(s + p)⊗t₁ᵤ pseudo-Jahn–Teller model: lowest level of a sector

A level |s⟩ (σz = −1) and three degenerate levels |i⟩ (σz = +1) are mixed by three degenerate vibrations aᵢ. Their number of quanta, N = Σaᵢ†aᵢ, has no cut-off, and in units of one quantum
H = N + σz + 0.2Σᵢ(|s⟩⟨i| + |i⟩⟨s|)(aᵢ + aᵢ†).
Enclose the lowest energy E among the states that H connects to |s⟩ with no quanta.

Bounds, which may include a small safety margin, are rounded outwards (lower ones down, upper ones up). Gaps and misses come from the printed numbers.

Rotations and reflections leave one state for each N: (Σaᵢ†²)ʲ on the starting state for N = 2j, and Σaᵢ†|i⟩⟨s| on that for N = 2j+1. Raising an |s⟩ state gives Σaᵢaᵢ† = N + 3 as the squared norm, and lowering it gives N. In this chain d(n) = ⟨n|H|n⟩ and β(n) = ⟨n−1|H|n⟩², counting sites from 0.
d(2j) = 2j − 1, β(2j) = 0.04(2j).
d(2j+1) = (2j+1) + 1 = 2j + 2, β(2j+1) = 0.04(2j+3).
Thus d = −1, 2, 1, 4, 3, 6, 5, 8, … and β = 0, 0.12, 0.08, 0.2, 0.16, 0.28, 0.24, 0.36, ….

For any weight q > 0, a link can lower the energy by at most qψ(n)² + (β/q)ψ(n−1)², by a completed square. So H ≥ diag R, with R(n) = d(n) − q(n) − β(n+1)/q(n+1) and q(0) = 0. The weights q(2j) = 2j and q(2j+1) = 2j+3 give
R(2j) = 2j − 1 − 2j − 0.04 = −1.04,
R(2j+1) = 2j + 2 − (2j+3) − 0.04 = −1.04.
So R = −1.04, −1.04, −1.04, −1.04, −1.04, … and E ≥ R(0) = −1.04.

Now keep sites 0 to 3 exact. For the tail, q(2j) = 0.8(2j) and q(2j+1) = 0.8(2j+3) give
R(2j) = 2j − 1 − 0.8(2j) − 0.05 = 0.4j − 1.05,
R(2j+1) = 2j + 2 − 0.8(2j+3) − 0.05 = 0.4j − 0.45.
Beyond site 3, R(n) ≥ R(4) = −0.25 ≥ x = −1.0401, so there the pivots of H − x, eliminated inwards by p(n) = d(n) − x − β(n+1)/p(n+1), are at least q(n). From q(4) = 3.2, rounding down:
p(3): 5.0401 − 0.16/3.2 → 4.9901
p(2): 2.0401 − 0.2/4.9901 → 2
p(1): 3.0401 − 0.08/2 → 3.0001
p(0): 0.0401 − 0.12/3.0001 → 0.0001
All are positive, so E ≥ −1.0401. The state ψ = (50, −6, 1) has Σψ² = 2537 and Σdψ² = −2500 + 72 + 1 = −2427, and the links subtract 2(300√0.12 + 6√0.08) ≥ 211.24, so ⟨H⟩ ≤ (−2427 − 211.24)/2537 ≤ −1.0399.

The coupling lowers the level by S = d(0) − E ≈ 0.0400. Each row is a separate certificate, whose pivots keep more digits than the worked ones.
last site kept | lower (pivots) | upper (chain cut there) | gap/S | time
1 | −1.04014 | −1.03948 | 0.017 | 3 ms
2 | −1.040003 | −1.039989 | 3.5e-4 | 3 ms
3 | −1.04000003 | −1.03999991 | 3.0e-6 | 3 ms
4 | −1.0400000003 | −1.0399999991 | 3.0e-8 | 3 ms

The first bound, −1.04, already lies in the last enclosure, so the pivots gained nothing. Uncertified, ⟨N⟩ ≈ 0.0137 and ⟨σz⟩ ≈ −0.974.

Second-order perturbation theory about site 0 gives −1 − 0.12/3 ≈ −1.04000000, which lies inside the enclosure. Fourth order adds (0.12/3²)(0.12/3 − 0.08/2) ≈ 0, and the sum, −1.04000000, lies inside the enclosure.

With the couplings scaled by λ, new round weights, and the miss and S taken from each row's upper bound:
λ | bound from the least R | E | its miss/S
0.25 | −1.00250 | [−1.00250, −1.00249] | none seen
0.5 | −1.01000 | [−1.01000, −1.00999] | none seen
1.5 | −1.0900 | [−1.0900, −1.0899] | none seen
2 | −1.160 | [−1.160, −1.159] | none seen
3 | −1.360 | [−1.360, −1.359] | none seen